The monomer–dimer gas on the square lattice with two types of bond

The infinite square lattice has sites A, B, C and D in each cell (r₁,r₂). With a bare letter meaning cell 0, the bonds of type 1 are the translates of A–B, A–C, B–D and C–D; those of type 2 are the translates of A–B(−1,0), A–C(0,−1), B–D(0,−1) and C–D(−1,0). Dimers cover bonds, no two sharing a site, with activity 2z on type 1 and z on type 2, where z = 1/2. Bound the pressure p = lim (ln Z)/N per site.

Bounds are rounded outwards (lower ones down, upper ones up). Gaps and percentages come from the printed numbers.

By Heilmann–Lieb the matching polynomial's roots are real, with squares x ≤ 4×5 = 20, as a path continues along bonds of total weight at most 5. So p is the mean of g(x) = ½ ln(1 + (1/2)x), whose derivatives alternate in sign. By Godsil, ⟨xᵏ⟩ counts closed walks of length 2k on the tree of self-avoiding paths, each outward step weighted by its activity over z.

From any site, the paths of 1, 2, … steps weigh 6, 26, 114, 448, 1848, and the closed walks of 2, 4, … steps 6, 6² + 2×2×4 + 2×5 = 62, 6³ + 2×6×26 + 2×2×4² + 2×5² + 114 = 756, then 9972 and 137736.
With four rings of 4 bonds per cell, of total weight 25, the mean first departs from that on the tree of all non-reversing paths at k = 4: 10022 − 8×25/4 = 9972.

For k = 0, 1, …, the moments mₖ = ⟨xᵏ⟩ begin 1, 6, 62, 756, 9972, 137736, 1961048, 28527792. The means of (20 − x)xᵏ begin 14, 58, 484, 5148, 61704, 793672.

A Gauss, Radau or Lobatto rule replaces the spectrum by a few weighted nodes with the same moments up to order K, fixing none, one or both ends of x's range as nodes. The others are the roots of a polynomial that is orthogonal under the weight which vanishes at those ends. The rule integrates a Hermite interpolant of g, whose remainder has one sign, so rules with a node at 0 give lower bounds and the others upper bounds.
K = 1: Lobatto gives (7/10) g(0) + (3/10) g(20), so p ≥ 0.359.
   Gauss gives g(6), so p ≤ 0.694.
K = 2: Radau gives (13/31) g(0) + (18/31) g(31/3), so p ≥ 0.528.
   Radau gives (98/111) g(29/7) + (13/111) g(20) ≈ 0.4954 + 0.1404, so p ≤ 0.636.
K = 3: Lobatto gives (853/2420) g(0) + 0.5963 g(242/29) + (173/3380) g(20) ≈ 0 + 0.490 + 0.061, so p ≥ 0.551.
   Gauss, from the roots of 13x² − 192x + 346, gives 0.6310 g((96 − √4718)/13) + 0.3690 g((96 + √4718)/13) ≈ 0.227 + 0.368, so p ≤ 0.595.
K = 4: Radau, from the roots of 173x² − 3240x + 11682, gives 0.2541 g(0) + 0.48266 g(4.874) + 0.26328 g(13.85) ≈ 0 + 0.2979 + 0.2725, so p ≥ 0.570.
   Radau, from the roots of 853x² − 11000x + 16082, gives 0.5669 g(1.681) + 0.41148 g(11.214) + 0.02162 g(20) ≈ 0.1729 + 0.3885 + 0.0259, so p ≤ 0.588.
K = 5: Lobatto, from the roots of 8041x² − 135900x + 420354, gives 0.22536 g(0) + 0.4576 g(4.076) + 0.30754 g(12.82) + 0.0095412 g(20) ≈ 0 + 0.2542 + 0.3080 + 0.0114, so p ≥ 0.5736.
   Gauss, from the roots of 371x³ − 8595x² + 49374x − 43830, gives 0.44733 g(1.0820) + 0.35852 g(7.4718) + 0.19415 g(14.613) ≈ 0.09672 + 0.27878 + 0.20551, so p ≤ 0.5811.
K = 6: Radau, from the roots of 21915x³ − 593098x² + 4515750x − 8355132, gives 0.17534 g(0) + 0.38619 g(2.7309) + 0.28633 g(9.266) + 0.15214 g(15.07) ≈ 0 + 0.1662 + 0.2475 + 0.1631, so p ≥ 0.5768.
   Radau, from the roots of 236825x³ − 5065522x² + 26088050x − 20040668, gives 0.4118 g(0.9282) + 0.35183 g(6.5564) + 0.23243 g(13.905) + 0.003958 g(20) ≈ 0.07850 + 0.25570 + 0.24097 + 0.00475, so p ≤ 0.5800.

Gaps are relative to the last row's midpoint, p ≈ 0.578, and some odd K are skipped.
K | p ≥ | p ≤ | gap/p
6 | 0.5768 | 0.5800 | 0.55%
7 | 0.5773 | 0.5788 | 0.26%
8 | 0.57795 | 0.57857 | 0.11%
10 | 0.57817 | 0.57831 | 0.024%
12 | 0.578219 | 0.578247 | 0.0048%
14 | 0.5782290 | 0.5782352 | 0.0011%
These rules and 14 exact moments took 0.3 s. The Mayer series begins 3/2 − 31/8 + 63/4 − 2493/32 ≈ −64.53, with growing terms. At K = 8, knowing only x ≤ 40 gives p ≤ 0.57868, and having no ceiling p ≤ 0.57878, which multiply the gap by 1.2 and 1.3.

The covered share of the sites is ρ = ⟨zx/(1 + zx)⟩. Its derivatives in x alternate too, and the rules without the top node are Padé approximants. These are the first few.
ρ ≤ 6z/(1 + 6z) = 0.7500
ρ ≥ 18z/(3 + 31z) ≥ 0.4864
ρ ≤ (78z + 346z²)/(13 + 192z + 346z²) ≤ 0.6420
ρ ≥ (1038z + 8714z²)/(173 + 3240z + 11682z²) ≥ 0.5722
ρ ≤ (2226z + 28568z² + 43830z³)/(371 + 8595z + 49374z² + 43830z³) ≤ 0.6107
K = 14 gives 0.599477 ≤ ρ ≤ 0.599537. The Bethe approximation, which ignores rings, gives p ≈ 0.5766, and that lies 0.28% of p below the lower bound.